TM gap above band 6 of a rectangular photonic crystal of round rods, with plane group p2mm

Light in the plane of an infinite crystal obeys −∇²E = (2πν)² εE, for the field perpendicular to the plane, where ν is 1 over the vacuum wavelength. The cell is spanned by perpendicular vectors of lengths 1 and 1.25. With centres in fractional coordinates, ε = 16 in discs of radius 0.04 centred at (0.3, 0.3), (0.3, 0.7), (0.7, 0.3) and (0.7, 0.7); ε = 16 in discs of radius 0.06 centred at (0.3, 0) and (0.7, 0); and ε = 1 elsewhere. Bound max ν₆(k) and min ν₇(k) over the Brillouin zone.

Bounds, including that on |k|, are rounded outwards (lower ones down, upper ones up). So are the percentages that bound gap/midgap, which come from the printed bounds on ν.

Wave vectors are listed in the reciprocal basis, so exp(2πi G·r) is periodic for integers G = (h, j), and |G|² = h² + 0.64j². The discs fill f = 4×π×0.04²/1.25 ≈ 0.01608 and 2×π×0.06²/1.25 ≈ 0.01810 of the cell. So ε has mean 1.513 and Fourier coefficients 15 × Σ f F S, where F = 2J₁(x)/x at x = 2π|G| × radius, and S is the mean of exp(−2πi G·r) over the centres. These are the first few, with each entry calculated from unrounded values:

G | G² | x | F | S | coefficient
(0, 1) | 0.64 | 0.20, 0.30 | 0.995, 0.989 | −0.309, 1 | 0.194
(1, 0) | 1 | 0.25, 0.38 | 0.992, 0.982 | −0.309, −0.309 | −0.156
(1, 1) | 1.64 | 0.32, 0.48 | 0.987, 0.971 | 0.095, −0.309 | −0.059
(0, 2) | 2.56 | 0.40, 0.60 | 0.980, 0.955 | −0.809, 1 | 0.068
(1, 2) | 3.56 | 0.47, 0.71 | 0.972, 0.938 | 0.25, −0.309 | −0.020
(2, 0) | 4 | 0.50, 0.75 | 0.969, 0.931 | −0.809, −0.809 | −0.393
(2, 1) | 4.64 | 0.54, 0.81 | 0.964, 0.920 | 0.25, −0.809 | −0.144

Write [g] for a function's matrix in the kept plane waves. Ritz's method, with [ε], gives upper bounds. By Cauchy–Schwarz, multiplication by a positive g is at least the operator that is [1/g]⁻¹ on those waves and 0 on the rest. Apply that to g = c − ε, with a constant c > 16. The omitted waves then decouple and see ε = c. So replacing [ε] by c − [1/g]⁻¹ gives lower bounds, so long as each omitted wave has |k + G|² ≥ cν².

Symmetry and time reversal leave 1/4 of the zone, a quadrilateral with corners Γ = (0, 0), Y = (0, 1/2), X = (1/2, 0) and S = (1/2, 1/2). There |k| ≤ 0.641, so c = (least omitted |G| − 0.641)²/1.15², rounded down, serves up to ν = 1.15. Where a coarse search puts the edges:

waves | next G² | c | ν₆ at Y | ν₇ at Γ | time
15 | 4 | 1.39 | ≤ 0.988, no lower bound | ≤ 0.962, no lower bound | 4 ms
47 | 11.56 | 5.75 | ≤ 0.934, no lower bound | ≤ 0.952, no lower bound | 7 ms
133 | 35.24 | 21.2 | [0.715, 0.882] | [0.892, 0.945] | 35 ms
353 | 89.96 | 59.1 | [0.838, 0.860] | [0.9339, 0.9392] | 0.4 s

With 353 waves, the symmetry points and corners have:

k | vacuum ν² | ν₆ | ν₇
Γ | 0, 16/25 (×2), 1 (×2), 41/25 (×4) | [0.817, 0.838] | [0.933, 0.940]
Y | 4/25 (×2), 29/25 (×4), 36/25 (×2) | [0.838, 0.860] | [0.987, 0.994]
X | 1/4 (×2), 0.89 (×4), 9/4 (×2) | [0.737, 0.752] | [1.034, 1.049]
S | 0.41 (×4), 1.69 (×4) | [0.788, 0.804] | [1.050, 1.063]

The quadratic form is convex in k. So on a triangle, the top Ritz value in the centre's six lowest states is greatest at a corner, and bounds ν₆ from above. Five triangles give ν₆ ≤ 0.883:

corners | its ν there
Γ, Y, (1/4, 1/4) | 0.858, 0.883, 0.835
Γ, X, (1/4, 1/4) | 0.881, 0.771, 0.830
(1/4, 1/4), Y, (1/4, 1/2) | 0.833, 0.880, 0.837
(1/4, 1/4), (1/4, 1/2), S | 0.833, 0.837, 0.812
(1/4, 1/4), X, S | 0.828, 0.782, 0.835

For ν₇, take the lower-bound form, replace it by its tangent in k at the centre, and add a large penalty, of rank six, on its own six lowest states there. The least eigenvalue is then at most ν₇², and concave in k, so it's least at a corner. Five triangles give ν₇ ≥ 0.893:

corners | its ν there
Γ, Y, (1/4, 1/4) | 0.903, 0.960, 0.972
Γ, (1/4, 0), (1/4, 1/4) | 0.893, 0.983, 0.989
(1/4, 0), X, (1/4, 1/4) | 0.986, 1.022, 0.990
(1/4, 1/4), Y, S | 0.994, 0.928, 1.019
(1/4, 1/4), X, S | 0.988, 1.019, 1.029

Now bisect the worst cell repeatedly, each half keeping its parent's bound if that is better.

triangles | max ν₆ ≤ | min ν₇ ≥ | gap/midgap ≥ | time
2 + 2 | 0.916 | 0.826 | not proved | 0.2 s
5 + 5 | 0.883 | 0.893 | 1.1% | 0.7 s
20 + 20 | 0.861 | 0.933 | 8.0% | 3.0 s
20 + 80 | 0.861 | 0.933 | 8.0% | 9.6 s

So 0.861 < ν < 0.933 has no TM mode. Conversely ν₆ ≥ 0.838 at Y and ν₇ ≤ 0.9392 at Γ, which encloses both edges and limits the ratio to 11.4%. Before rounding, the cutoff's uncertainty in those two levels makes up nearly all of the enclosures' combined width. Those two Ritz states hold 77% and 15% of their electric energy where ε = 16.

TE modes fill this gap: band 4 runs from below 0.627 at S to above 1.017 at Y.